Density-matrix bounds for CNS as S–N–C bends, (9e, 7o)

The model geometry is linear, with these bond lengths in Å: N–S 1.61; C–N 1.19. From there the angle S–N–C is set to θ = 90°, 105°, 120°, 135°, 150°, 165° and 180°. At each point H is the Coulomb Hamiltonian of 9 electrons in the 7 natural orbitals of a ²A′ CASSCF/cc-pVDZ solution, with 10 inner orbitals (9 a′, 1 a″) kept full. The orbitals are instead those of ²A″ at 90°. This finite model is defined by its integrals in double precision, and its lower bounds say nothing about the continuum.

Orbitals at 165° (Cs labels; main atomic weights):
1 (a″): S 3pπ
2 (a′): on C; C 2s 67%, C 2p 29%
3 (a′): in-plane π(N–S, C–N); N 2p 66%, C 2p 23%
4 (a″): π(C–N); N 2p 62%, C 2p 34%
5 (a′): S 3p
6 (a″): π*(C–N); C 2p 64%, N 2p 32%
7 (a′): in-plane π*(C–N); C 2p 67%, N 2p 28%

E(θ) is H's lowest doublet eigenvalue, in millihartree (mEh) from −489.765 hartree. The correlation energy will mean its depth below Φ, the high-spin determinant of these orbitals with most weight in that state. How do the lower bounds hold up along this path, and what do they prove about its shape?

Energy bounds are rounded outwards (lower ones down, upper ones up). The gaps and percentages that follow come from the printed numbers.

⟨H⟩ is linear in the one- and two-electron density matrices (the moments), so its minimum under conditions that every state obeys is a lower bound, here certified in interval arithmetic. The minimizing moments are called the optimum. With annihilators a, occupations n = a†a and their total N, ⟨B†B⟩ ≥ 0 for any linear combination B of monomials aa (D), a†a† (Q) or a†a (G). For aaa (T1) or a†aa (T2), the three-electron terms cancel in ⟨B†B + BB†⟩ ≥ 0. With S_z = S = 1/2, the sum rules are ⟨X(N↑ − 5)⟩ = ⟨X(N↓ − 4)⟩ = ⟨XS₊⟩ = 0 for X = 1 or a†a.

Full CI gives the trial state Ψ, which is numerically exact, so the gaps below are the lower bounds' own slack.
θ | state | natural occupations | weight of Φ | correlation energy | E ≤
90° | ²A″ | 1.99 1.98 1.97 1.95 1.01 0.05 0.05 | 0.95 | 60.8 | −16.580
105° | ²A′ | 2.00 1.98 1.96 1.94 1.00 0.06 0.05 | 0.94 | 72.4 | −31.781
120° | ²A′ | 2.00 1.98 1.96 1.94 1.00 0.06 0.05 | 0.94 | 74.3 | −51.664
135° | ²A′ | 2.00 1.98 1.95 1.94 1.00 0.06 0.06 | 0.94 | 75.8 | −64.720
150° | ²A′ | 2.00 1.98 1.95 1.95 1.00 0.06 0.06 | 0.94 | 76.6 | −72.559
165° | ²A′ | 2.00 1.98 1.95 1.95 1.00 0.06 0.06 | 0.94 | 76.8 | −76.533
180° | ²A′ | 2.00 1.98 1.95 1.95 1.00 0.06 0.06 | 0.94 | 76.8 | −77.713

Lower bounds, with each gap as a share of the correlation energy:
θ | DQ | DQG | DQG+T1 | DQG+T1+T2
90° | −212.4 (322%) | −26.89 (17%) | −20.90 (7.1%) | −16.873 (0.48%)
105° | −256 (310%) | −40.12 (12%) | −35.42 (5.0%) | −32.254 (0.65%)
120° | −299 (333%) | −60.10 (11%) | −55.32 (4.9%) | −52.199 (0.72%)
135° | −338 (361%) | −73.53 (12%) | −68.85 (5.4%) | −65.312 (0.78%)
150° | −365 (382%) | −81.83 (12%) | −77.30 (6.2%) | −73.183 (0.81%)
165° | −378 (393%) | −86.22 (13%) | −81.75 (6.8%) | −77.167 (0.83%)
180° | −382 (396%) | −87.50 (13%) | −83.09 (7.0%) | −78.349 (0.83%)
mean seconds | 0.3 | 0.5 | 0.9 | 7.0

Next is the DQG optimum, uncertified. An eigenvalue is the least value of a condition's mean square over B with coefficients of norm 1 (– if above −10⁻⁵). At 105°, 120°, 135°, 150°, 165° and 180° another doublet is so close that the optimum may resemble a mixture of states.
θ | DQG gap | largest difference from Ψ's occupations | T1 eigenvalue | T2 eigenvalue | gap closed by T1
90° | 10.31 | 0.026 | −0.014 | −0.020 | 58%
105° | 8.339 | 0.11 | −0.014 | −0.018 | 56%
120° | 8.436 | 0.054 | −0.013 | −0.019 | 57%
135° | 8.81 | 0.085 | −0.014 | −0.018 | 53%
150° | 9.271 | 0.21 | −0.014 | −0.018 | 49%
165° | 9.687 | 0.33 | −0.013 | −0.017 | 46%
180° | 9.787 | 0.37 | −0.013 | −0.017 | 45%

At 90°, where the DQG gap is largest in mEh, Ψ has the leading weights |2222100⟩ 0.945, |2220120⟩ 0.011, |2121111⟩ 0.010 (digits are occupations of that point's natural orbitals, in order). The DQG optimum violates T1, for example on orbitals 4 [π(N–S, C–N)], 5 [mixed π] and 6 [π*(C–N)]. For B = a₆↓a₅↓a₄↓ (braces are anticommutators), {B†, B} = n₄↓n₅↓n₆↓ + (1−n₄↓)(1−n₅↓)(1−n₆↓) = 1 − n₄↓ − n₅↓ − n₆↓ + n₄↓n₅↓ + n₄↓n₆↓ + n₅↓n₆↓ has the rounded mean 0.000 in Ψ, but −0.004 in that optimum. Alone, this inequality gives E ≥ −26.84, closing 0.5% of the gap.

That optimum also violates T2, for example on orbitals 1, 3 [nonbonding], 4 [π(N–S, C–N)] and 6 [π*(C–N)]. Take B₁ = a†₃↓a₆↑a₄↓ and B₂ = a†₁↓a₆↑a₄↓.
rounded mean of | Ψ | DQG
{B₁†, B₁} = (1−n₃↓)n₄↓n₆↑ + n₃↓(1−n₄↓)(1−n₆↑) = n₃↓ − n₃↓n₄↓ − n₃↓n₆↑ + n₄↓n₆↑ | 0.017 | 0.004
{B₂†, B₂} = (1−n₁↓)n₄↓n₆↑ + n₁↓(1−n₄↓)(1−n₆↑) | 0.013 | −0.001
{B₁†, B₂} = −[n₄↓n₆↑ − (1−n₄↓)(1−n₆↑)]a†₁↓a₃↓ = (1 − n₄↓ − n₆↑)a†₁↓a₃↓ | 0.004 | 0.007
The last column's −0.001 for B₂ is already impossible, and the cross term makes it worse. For B = B₁ − B₂, ⟨B†B + BB†⟩ = 0.004 − 0.001 − 2×0.007 = −0.011, against 0.022 in Ψ. Alone, this 2×2 block gives E ≥ −26.84, closing 0.5% of the gap.

At 165°, Ψ has the leading weights |2222100⟩ 0.938, |2211111⟩ 0.018, |2220120⟩ 0.015. The DQG optimum violates T1, for example on orbitals 3 [in-plane π(N–S, C–N)], 5 [S 3p] and 7 [in-plane π*(C–N)]. For B = a₇↓a₅↓a₃↓, {B†, B} = n₃↓n₅↓n₇↓ + (1−n₃↓)(1−n₅↓)(1−n₇↓) = 1 − n₃↓ − n₅↓ − n₇↓ + n₃↓n₅↓ + n₃↓n₇↓ + n₅↓n₇↓ has the mean 0.001 in Ψ, but −0.012 in that optimum. Alone, this inequality gives E ≥ −86.00, closing 2.3% of the gap.

That optimum also violates T2, for example on orbitals 1 [S 3pπ], 3 [in-plane π(N–S, C–N)] and 7 [in-plane π*(C–N)]. For B = a†₁↓a₇↓a₃↓, {B†, B} = (1−n₁↓)n₃↓n₇↓ + n₁↓(1−n₃↓)(1−n₇↓) = n₁↓ − n₁↓n₃↓ − n₁↓n₇↓ + n₃↓n₇↓ has the mean 0.004 in Ψ, but −0.009 in that optimum. Alone, this inequality gives E ≥ −86.06, closing 1.7% of the gap.

At 180°, Ψ has the leading weights |2222100⟩ 0.938, |2211111⟩ 0.018, |2220120⟩ 0.015. The DQG optimum violates T1, for example on orbitals 3 [π(N–S, C–N)], 5 [S 3pπ] and 7 [π*(C–N)]. For B = a₇↓a₅↓a₃↓, {B†, B} = n₃↓n₅↓n₇↓ + (1−n₃↓)(1−n₅↓)(1−n₇↓) = 1 − n₃↓ − n₅↓ − n₇↓ + n₃↓n₅↓ + n₃↓n₇↓ + n₅↓n₇↓ has the mean 0.001 in Ψ, but −0.012 in that optimum. Alone, this inequality, the better of two tried, gives E ≥ −87.25, closing 2.6% of the gap.

One point's lower bound and another's upper bound enclose E(90°) − E(180°), which the trial energies put at 61.133.
conditions | at least | at most | width over that
DQG | −26.89 − (−77.713) = 50.823 | −16.580 − (−87.50) = 70.92 | 33%
DQG+T1 | −20.90 − (−77.713) = 56.813 | −16.580 − (−83.09) = 66.51 | 16%
DQG+T1+T2 | −16.873 − (−77.713) = 60.84 | −16.580 − (−78.349) = 61.769 | 1.5%
DQG+T1+T2 proves that 180° is the lowest of these points in this orbital space, whereas DQG+T1 cannot rule out 165°.